IMS localization for a quartic double well

(a) A particle on the line has H = −d²/dx² + V with V = x⁴/4 − x³/16 − 25x²/8 (ħ²/2m = 1). E₀ is its lowest energy. Bound E₀ from below by treating each well separately.
(b) As in (a), with V = x⁴/4 − x³/16 − 9x²/2.

Bounds are rounded outwards (lower ones down, upper ones up), and the cost α′² is rounded up. Gaps and percentages come from the rounded numbers as printed.

(a) Let J₊ = sin α and J₋ = cos α, where α rises linearly from 0 to π/2 across |x| < L. Then H = ΣJ(H − α′²)J. On each piece, −d²/dx² ≥ W′ − W² can use its own W; put U = V + W′ − W². With L = 1, the cost inside is α′² = π²/16 < 5/8.

Right piece. W = x²/2 − x/5 − 79/30 gives U = 11x³/80 − 319x²/600 − 4x/75 − 6421/900. For x = 1 + t with t ≥ 0, U = 11t³/80 − 143t²/1200 − 169t/240 − 5459/720, and
  U + 423/50 = (t − 5/3)²(11t/80 + 9389/32400) + (4/81)(t − 73/60)² ≥ 0
For |x| ≤ 1,
  U + 194/25 = 11x³/80 − 319x²/600 − 4x/75 + 563/900 = (x + 1)[(1 − x)(319/600 − 11x/80) + 101/1200] + 7/720 ≥ 0
The piece's bound is min(−423/50, −194/25 − 5/8) = −423/50.

Left piece. W = −x²/2 − x/4 + 2 gives U = −5x³/16 − 19x²/16 − 17/4. For x = −1 − t with t ≥ 0, U = 5t³/16 − t²/4 − 23t/16 − 41/8, and
  U + 41/6 = 5t³/16 − t²/4 − 23t/16 + 41/24 = (t − 5/3)²(5t/16 + 61/168) + (3/7)(t − 23/18)² ≥ 0
For |x| ≤ 1,
  U + 23/4 = −5x³/16 − 19x²/16 + 3/2 = (1 − x)[(x + 1)(5x/16 + 19/16) + 5/16] ≥ 0
The piece's bound is min(−41/6, −23/4 − 5/8) = −41/6. Hence E₀ ≥ −423/50 = −8.46.

Upper bound. The mean energy of any trial state is at least E₀. Take ψ = φ = e^(−6(x − 5/2)²/5), so that ψ′/φ = 6 − 12x/5. Averaging over the normalized φ², x is Gaussian with mean 5/2 and variance 5/24, so ⟨x⟩ = 5/2, ⟨x²⟩ = 155/24, ⟨x³⟩ = 275/16 and ⟨x⁴⟩ = 9025/192. Then
  kinetic = ⟨144x²/25 − 144x/5 + 36⟩ = 186/5 − 72 + 36 = 6/5
  potential = ⟨x⁴/4 − x³/16 − 25x²/8⟩ = 9025/768 − 275/256 − 3875/192 = −1825/192
and E₀ ≤ 6/5 − 1825/192 = −7973/960 < −8.305.

So −8.460 ≤ E₀ ≤ −8.305, a gap of 6.3% of the zero-point energy (2.47). Numerically (uncertified) E₀ ≈ −8.3327. On the same scale the lower bound misses it by 5.2%, and the upper by 1.1%. One quadratic W for the whole line would reach about −9.781 (uncertified).

(b) With L = 1, the cost inside is α′² = π²/16 < 5/8.

Right piece. W = x²/2 − x/8 − 127/30 gives U = x³/16 − 271x²/960 − 7x/120 − 32483/1800. For x = 1 + t with t ≥ 0, U = t³/16 − 91t²/960 − 209t/480 − 263869/14400, and
  U + 9539/500 = (t − 21/10)²(t/16 + 4817/47040) + (16/245)(t − 413/192)² ≥ 0
For |x| ≤ 1,
  U + 55/3 = x³/16 − 271x²/960 − 7x/120 + 517/1800 = (x + 1)[(1 − x)(271/960 − x/16) + 1/240] + 11/14400 ≥ 0
The piece's bound is min(−9539/500, −55/3 − 5/8) = −9539/500.

Left piece. W = −x²/2 − x/2 + 3 gives U = −9x³/16 − 7x²/4 + 2x − 19/2. For x = −1 − t with t ≥ 0, U = 9t³/16 − t²/16 − 61t/16 − 203/16, and
  U + 103/6 = 9t³/16 − t²/16 − 61t/16 + 215/48 = (t − 5/3)²(9t/16 + 129/80) + t²/5 ≥ 0
For |x| ≤ 1,
  U + 51/4 = −9x³/16 − 7x²/4 + 2x + 13/4 = (x + 1)[(1 − x)(9x/16 + 7/4) + 23/16] + 1/16 ≥ 0
The piece's bound is min(−103/6, −51/4 − 5/8) = −103/6. Hence E₀ ≥ −9539/500 = −19.078.

Upper bound. Take ψ = φ = e^(−3(x − 3)²/2), so that ψ′/φ = 9 − 3x. Averaging over the normalized φ², x is Gaussian with mean 3 and variance 1/6, so ⟨x⟩ = 3, ⟨x²⟩ = 55/6, ⟨x³⟩ = 57/2 and ⟨x⁴⟩ = 1081/12. Then
  kinetic = ⟨9x² − 54x + 81⟩ = 165/2 − 162 + 81 = 3/2
  potential = ⟨x⁴/4 − x³/16 − 9x²/2⟩ = 1081/48 − 57/32 − 165/4 = −1969/96
and E₀ ≤ 3/2 − 1969/96 = −1825/96 < −19.010.

So −19.078 ≤ E₀ ≤ −19.010, a gap of 2.3% of the zero-point energy (2.99). Numerically (uncertified) E₀ ≈ −19.0265. On the same scale the lower bound misses it by 1.7%, and the upper by 0.55%. One quadratic W for the whole line would reach about −20.301 (uncertified).